Bose–Hubbard model on the stacked kagome lattice at filling 1

Each site of the infinite stacked kagome lattice (kagome layers directly above one another) holds any number of bosons, n = b†b. A site has 4 in-plane bonds and 2 interlayer bonds.
H = −Σ_in-plane K_ij − 2 Σ_interlayer K_ij + Σ u_i, with K_ij = b_i†b_j + h.c. and u = (5/2)n(n − 1).
Bound e, the lowest energy per site at mean density ⟨n⟩ = 1.

Bounds and percentage ranges are rounded outwards (lower ends down, upper ends up). Gaps and other percentages come from the printed numbers.

Anderson's bound writes H as a sum of overlapping cluster Hamiltonians h, each at least its lowest level. A chemical potential handles the density: replacing u by v = u + 3.4n shifts e by 3.4. Each h conserves N = Σ n, so small N can be diagonalized (levels at or near the minimum are rounded down, to certified floors). For the tail of large N, h is bounded by a sum of one-site floors, since ±K_ij ≤ n_i + n_j.
An in-plane bond has h = −K₁₂ + (1/8)(v₁ + v₂). On |1, 1⟩, |2, 0⟩ (symmetrized) it is [0.85, −2; −2, 1.475]. For N = 0…4 the lowest levels are 0, −0.575, −0.8618, −0.85, −0.536. For whole n the floor is 0.3125n² − 0.8875n ≥ 0.7n − 1.95 on each end, so h ≥ 0.7N − 3.9, which is at least −0.4 from N = 5 on.
An interlayer bond has 2 times the h of an in-plane bond.
So e ≥ −3.4 + 2 × (−0.8618) − 1.7236 ≥ −6.848.

For the star of bonds around a site, let h be 0.57u + 1.87n at the centre, plus the mean of 0.21u + 1.19n − 2K over its 4 in-plane neighbours, plus the mean of 0.22u + 1.16n − 2K over its 2 interlayer neighbours. For N = 0…10 the lowest levels are 0, −0.698, −1.179, −1.519, −1.754, −1.903, −1.977, −1.9815, −1.921, −1.797, −1.613, and none is below −1.370 from there to N = 17. For whole n the floor is 1.425n² − 3.555n ≥ 0.6n − 2.73 on the centre, 0.13125n² − 0.33375n ≥ 0.6n − 1.635 on each of 4 tips and 0.275n² − 0.695n ≥ 0.6n − 1.49 on each of 2 tips, so h ≥ 0.6N − 12.25, which is at least −1.45 from N = 18 on. The stars add up to H with u replaced by u + 4.22n, so e ≥ −4.22 − 1.9815 ≥ −6.202.

Trial states bound e from above. The best Gutzwiller product of one-site states that was found has probabilities P(0), P(1), … ≈ 0.293, 0.460, 0.205, 0.038, 0.004, <0.001, … with |⟨b⟩| = 0.98. From its unrounded amplitudes, on-site energy 1.715 and hopping −7.683 give e ≤ −5.968. Products of clusters of 2 sites, holding 1/2 of the interlayer bonds, give −5.982. Those of 3 sites, holding 2/3 of the interlayer bonds, give −5.987. Those of 4 sites, holding 3/4 of the interlayer bonds, give −5.990.

In the table, a cluster's bonds first have equal weights within a class, each with its share of its ends. Then each u, n and bond gets its own weight. The chemical potential is optimized for every entry. Sectors up to the listed N (lower for a row's smaller clusters) are certified one by one, on symmetric states, which hold the lowest level by Perron–Frobenius. A star's rim is the bonds among its tips. Gaps from the reweighted bounds to −5.990 are relative to T = 7.68, the size of the hopping energy in the cluster product.
clusters | sites | N ≤ | states in the largest sector | e ≥ (equal) | e ≥ (reweighted) | gap | seconds
bonds | 2, 2 | 24 | 13 | −6.848 | −6.848 | 11% | 0.2
triangles + interlayer bonds | 3, 2 | 8 | 10 | −6.688 | −6.653 | 8.6% | 0.1
4-rings | 4 | 10 | 76 | −6.396 | −6.396 | 5.3% | 0.07
stars | 7 | 17 | 5104 | −6.205 | −6.202 | 2.8% | 1
stars with their rims | 7 | 17 | 9733 | −6.229 | −6.202 | 2.8% | 3

Once averaged over the lattice's symmetries, a state has the same ⟨n⟩, ⟨u⟩ and ⟨K⟩ throughout each class, and reweighting exploits that. The optimum of the equally weighted stars has these uncertified averages:
part | averages | its best share of the class's u or K
α: 1 site of degree 6 | ⟨n⟩ = 1.00, ⟨u⟩ = 1.59 | 0.57
β: 4 sites of degree 1 | ⟨n⟩ = 1.00, ⟨u⟩ = 1.48 | 0.21
γ: 2 sites of degree 1 | ⟨n⟩ = 1.00, ⟨u⟩ = 1.52 | 0.22
4 in-plane bonds α–β | ⟨K⟩ = 1.92 | 1.00
2 interlayer bonds α–γ | ⟨K⟩ = 1.95 | 1.00
After reweighting, ⟨u⟩ = 1.55 on sites, ⟨K⟩ = 1.93 on in-plane bonds and ⟨K⟩ = 1.95 on interlayer bonds. Leaving the weights of n or of u unoptimized gives −6.202 or −6.205. With all weights free, also making equivalent sites agree on every P(n) up to n = 4 adds nothing visible. At the reweighted optimum (−6.202) the 7-site cluster has N = 7, and P(n) ≈ 0.274, 0.486, 0.208, 0.030, 0.002, <0.001, … on a site of degree 6, against 0.290, 0.464, 0.206, 0.037, 0.003, <0.001, … in the cluster product. Thus −6.202 ≤ e ≤ −5.990, and the Gutzwiller bound is too high by 0.28% to 3.1% of T.

With the hopping scaled by s, using reweighted stars:
s | e ≥ | Gutzwiller e ≤ | its largest |⟨b⟩|
1/4 | −0.709 | −0.563 | 0.85
1/2 | −2.413 | −2.225 | 0.95
3/4 | −4.280 | −4.065 | 0.97
5/4 | −8.149 | −7.901 | 0.99
3/2 | −10.111 | −9.852 | 0.99
2 | −14.059 | −13.783 | 0.99
As e is concave in s, the true hopping energy at s = 1 is at least (−14.059 + 5.99)/1 = −8.069 and at most (−5.99 + 2.413)/0.5 = −7.154.